A moment hierarchy for Mn₁₂ as a cubane inside an eight-membered ring

Sites 1, 2, 3, 4 are Mn⁴⁺ (s = 3/2); sites 5…12 are Mn³⁺ (s = 2). H = Σ J Sᵢ·Sⱼ over 26 bonds (model values, cm⁻¹):
J = 80 on 1–5, 1–6, 1–12, 2–6, 2–7, 2–8, 3–8, 3–9, 3–10, 4–10, 4–11, 4–12
J = 10 on 1–2, 1–3, 1–4, 2–3, 2–4, 3–4
J = −10 on 5–6, 5–12, 6–7, 7–8, 8–9, 9–10, 10–11, 11–12
It has 1.0×10⁸ states and 8 site symmetries. Enclose its ground-state energy E₀.

Bounds, including those in the coupled state's steps, are rounded outwards (lower ones down, upper ones up). Gaps and percentages come from the printed bounds.

Luttinger–Tisza. As a matrix, J + diag(μ) ⪰ 0 for μ = 273.6 on {1,2,3,4}, 83.3 on {5,7,9,11} and 146.5 on {6,8,10,12}. Then H + ½Σ μSᵢ² is a sum of squares, and E₀ ≥ −½Σ μ s(s+1) = −½(4×273.6×3.75 + 4×83.3×6 + 4×146.5×6) ≥ −4809.6. With s² instead, unentangled states have ⟨H⟩ ≥ −3069.6.

Or split H into solvable pieces and their symmetry images, and add up the minima. S(A) sums the spins on the sites A:
  80 S₁·S(5,6,12) ≥ −80×(3/2)×(6 + 1) = −840; likewise S₂·S(6,7,8), S₃·S(8,9,10) and S₄·S(10,11,12)
  5 S(1,2,3,4)² ≥ 0
  −10 S₅·S₆ ≥ −10×2×2 = −40; likewise S₅·S₁₂, S₆·S₇, S₇·S₈, S₈·S₉, S₉·S₁₀, S₁₀·S₁₁ and S₁₁·S₁₂
Subtract the squares' s(s+1) terms, 20×3.75 = 75. So E₀ ≥ −4×840 − 8×40 − 75 = −3755. Luttinger–Tisza's optimum would make 80 S₁·S(5,6,12) ≈ −1138, below its minimum.

From above, couple spins of sizes a and b to c (a ⊗ b → c), step by step. In a coupled state Sᵢ acts as gᵢS(A) (projection theorem), with g = 1 at first. Joining A to B adds the energy K times the product S(A)·S(B), where K = Σ J gᵢgⱼ over the bonds between them:
  Align S(5,6,12) to 6: g = 1/3, inner bonds −2×10×4 = −80.
  Align S(8,9,10) to 6: g = 1/3, inner bonds −2×10×4 = −80.
  S₃ with S(8,9,10), 3/2 ⊗ 6 → 9/2: product (24.75 − 3.75 − 42)/2 = −10.5, K = 3×80×(1/3) = 80, energy −840; g scales by (3.75 − 10.5)/24.75 = −3/11 and 14/11.
  S₁ with S(5,6,12), 3/2 ⊗ 6 → 9/2: product (24.75 − 3.75 − 42)/2 = −10.5, K = 3×80×(1/3) = 80, energy −840; g scales by (3.75 − 10.5)/24.75 = −3/11 and 14/11.
  S(1,5,6,12) with S(3,8,9,10), 9/2 ⊗ 9/2 → 9: product (90 − 24.75 − 24.75)/2 = 20.25, K = 10×(−3/11)×(−3/11) = 90/121, energy 3645/242; g scales by 1/2 and 1/2.
  S(1,3,5,6,8,9,10,12) with S₁₁, 9 ⊗ 2 → 11: product (132 − 90 − 6)/2 = 18, K = −2×10×(7/33) = −140/33, energy −840/11; g scales by (90 + 18)/132 = 9/11 and 2/11.
  S(1,3,5,6,8…12) with S₄, 11 ⊗ 3/2 → 19/2: product (99.75 − 132 − 3.75)/2 = −18, K = 2×10×(−27/242) + 2×80×(21/121) + 80×(2/11) = 4850/121, energy < −721.48; g scales by (132 − 18)/99.75 = 8/7 and −1/7.
  S(1,3,4,5,6,8…12) with S₇, 19/2 ⊗ 2 → 23/2: product (143.75 − 99.75 − 6)/2 = 19, K = −2×10×(24/121) = −480/121, energy −9120/121; g scales by (99.75 + 19)/143.75 = 19/23 and 4/23.
  S(1,3…12) with S₂, 23/2 ⊗ 3/2 → 10: product (110 − 143.75 − 3.75)/2 = −18.75, K = 2×10×(−2052/19481) + 10×(−19/161) + 2×80×(456/2783) + 80×(4/23) > 36.8425, energy < −690.79.
So E₀ ≤ −2×80 − 2×840 + 3645/242 − 840/11 − 721.48 − 9120/121 − 690.79 < −3388.9, with S = 10.

Matrix-product states of spin 10 keeping 10, 30 and 100 multiplets (3 s) certify E₀ ≤ −3516.3, −3517.65 and −3517.67. From below, minimize ⟨H⟩ over moments that obey ⟨O†O⟩ ≥ 0 for O in a growing span of operators, and two commutator conditions that any ground state meets. Quadratics are Sᵢ·Sⱼ, Sᵢ×Sⱼ and the symmetric traceless tensors SᵢᵃSⱼᵇ (also with i = j). Gaps are relative to the best trial energy, −3517.67:
  the identity and the 12 spins, which is Luttinger–Tisza with the best μ (13 moments, <0.1 s): E₀ ≥ −4808.7, gap 37%
  + quadratics on the 26 bonds (163 moments, 0.2 s): E₀ ≥ −3535.4, gap 0.50%
  + quadratics on 54 pairs within distance 2 (320 moments, 0.8 s): E₀ ≥ −3526.1, gap 0.24%
  + quadratics on all 66 pairs (330 moments, 1 s): E₀ ≥ −3524.1, gap 0.18%
  + ⟨[H, Sᵢ·Sⱼ×Sₖ]⟩ = 0 (330 moments, 0.9 s): E₀ ≥ −3523.3, gap 0.16%
  + ⟨[O†, [H, O]]⟩ ≥ 0 (330 moments, 4 s): E₀ ≥ −3522.4, gap 0.13%
  + Sᵢ(Sⱼ·Sₖ) and Sᵢ·Sⱼ×Sₖ on connected sites (2624 moments, 29 s): E₀ ≥ −3517.82, gap 0.0043%
So −293.152 ≤ E₀/12 ≤ −293.139. Entanglement gains at least −3069.6 + 3517.67 = 448.07 cm⁻¹, and the enclosure's width, 0.15, is 0.033% of that.

The quadratics gain 1284.6 in reaching −3524.1. That bound falls to −3632.2 (8% of the gain lost) without Sᵢ·Sⱼ, falls to −4264.9 (58% of the gain lost) without Sᵢ×Sⱼ and barely changes without the tensors.

Uncertified mean ⟨Sᵢ·Sⱼ⟩ in the last relaxation (trial state in brackets), for 50 of the 66 pairs:
  distance 1: 1.82 (1.82) on 4 pairs like 1–2, 1.58 (1.58) on 2 pairs like 1–3, −3.62 (−3.62) on 4 pairs like 1–5, −3.37 (−3.37) on 8 pairs like 1–6, 3.88 (3.88) on 8 pairs like 5–6
  distance 2: −2.52 (−2.52) on 8 pairs like 1–7, −2.40 (−2.40) on 8 pairs like 1–8
  distance 3: 3.55 (3.55) on 8 pairs like 5–8
The pieces' gap of 6.7% arises as the trial state's unrounded correlations give 80 S₁·S(5,6,12) ≈ −828 against −840, 5 S(1,2,3,4)² ≈ 179 against 0 and −10 S₅·S₆ ≈ −38.8 against −40.

With ⟨H⟩ at most the trial energy, quadratics and commutators certify that in any ground state ⟨Sᵢ·Sⱼ⟩, averaged over the 8 pairs like 5–6, is in [3.85, 3.9], out of [−6, 4]. Likewise 108.1 ≤ S(S+1) ≤ 110.7, so the total spin is 10.